Frustrating spins 5/2 on a 6-site fragment of the face-centred cubic lattice

All 6 sites have spin s = 5/2. H = Σ J Sᵢ·Sⱼ over 8 bonds:
J = 1 on 1–3, 1–4, 2–3, 2–4, 3–5, 4–6
J = x on 3–4, 5–6
As x rises from 0, bound the first point x* at which the ground state's total spin changes.

Bounds are rounded outwards (lower ones down, upper ones up), and the intercepts and slopes of the states' lines are rounded up. Percentages come from the printed bounds.

Write H = A + xB. For x ≤ 0, Lieb–Mattis applies to the sublattices {1,2,5,6} and {3,4}, of spins 4×5/2 = 10 and 2×5/2 = 5, so S = 5. Let E be the lowest energy with S = 5, and F that of the other 15 sectors. Certified diagonalization (0.4 s) gives, at x = 0:
S | multiplets | energy ≥ | slope ⟨B⟩ ≤
1 | 315 | −34.422 | −2.842
2 | 475 | −36.517 | −1.074
3 | 575 | −38.493 | 1.973
4 | 609 | −40.373 | 6.258
5 | 581 | −42.168 | 11.770
6 | 505 | −37.793 | 11.931
7 | 405 | −32.675 | 12.067
8 | 300 | −26.799 | 12.181
The 8 sectors left out have energy ≥ −32.165.

Split B into solvable pieces:
  S₃·S₄ ≥ −(5/2)×(5/2 + 1) = −8.75
  S₅·S₆ ≥ −(5/2)×(5/2 + 1) = −8.75
So B ≥ −8.75 − 8.75 = −17.5. By Weyl, F ≥ −40.373 − 17.5x while E's state at x = 0 gives E ≤ −42.167 + 11.77x, so x* ≥ 1.794/29.27 ≥ 0.0612.

E and F are concave, so they lie above their chords and below their states' lines ⟨A⟩ + x⟨B⟩. The spin holds while one of E's lines is under F's chords, and has changed once one of F's lines is under E's chords. A coarse scan first finds the spin changed at x = 0.5, so start there.
x = 0.5: E ≥ −36.744 with line −41.142 + 8.798x, and F ≥ −38.039 (S = 3) with line −37.676 − 0.724x.
  −42.167 + 11.77x minus F's chord is −1.794 at 0 and 1.757 at 0.5, so x* ≥ 0.5×1.794/3.551 ≥ 0.25.
  −37.676 − 0.724x minus E's chord is 4.492 at 0 and −1.294 at 0.5, so x* ≤ 0.5×4.492/5.786 ≤ 0.39.
x = 0.3: E ≥ −38.748 with line −42.001 + 10.85x, and F ≥ −38.65 (S = 4) with line −40.158 + 5.031x.
  [0, 0.3] is safe: at worst, at 0.3, −38.746 < −38.650.
  −42.001 + 10.85x minus F's chord is −0.096 at 0.3 and 1.463 at 0.5, so x* ≥ 0.3 + 0.2×0.096/1.559 ≥ 0.3123.
  −40.158 + 5.031x minus E's chord is 0.0993 at 0.3 and −0.8985 at 0.5, so x* ≤ 0.3 + 0.2×0.0993/0.9978 ≤ 0.3200.
x = 0.325: E ≥ −38.4777 with line −41.9553 + 10.7007x, and F ≥ −38.5256 (S = 4) with line −40.1044 + 4.8583x.
  −41.9553 + 10.7007x minus F's chord is −0.09509 at 0.3 and 0.0480275 at 0.325, so x* ≥ 0.3 + 0.025×0.09509/0.1431175 ≥ 0.3166.
  −40.1044 + 4.8583x minus E's chord is 0.10109 at 0.3 and −0.0477525 at 0.325, so x* ≤ 0.3 + 0.025×0.10109/0.1488425 ≤ 0.3170.

So 0.3166 ≤ x* ≤ 0.3170. The width is 0.13% of the lower end, and Weyl's bound reached 19% of that end. To first order in x, S = 4 would cross at (−40.373 + 42.168)/(11.77 − 6.258) ≈ 0.326. Classical spins start to cant near 0.293. Further diagonalization finds a ground state with S = 4 at x = 0.318; S = 3 at x = 0.5, 1, 1.5 and 2; S = 4 at x = 3 and 5; S = 5 at x = 10.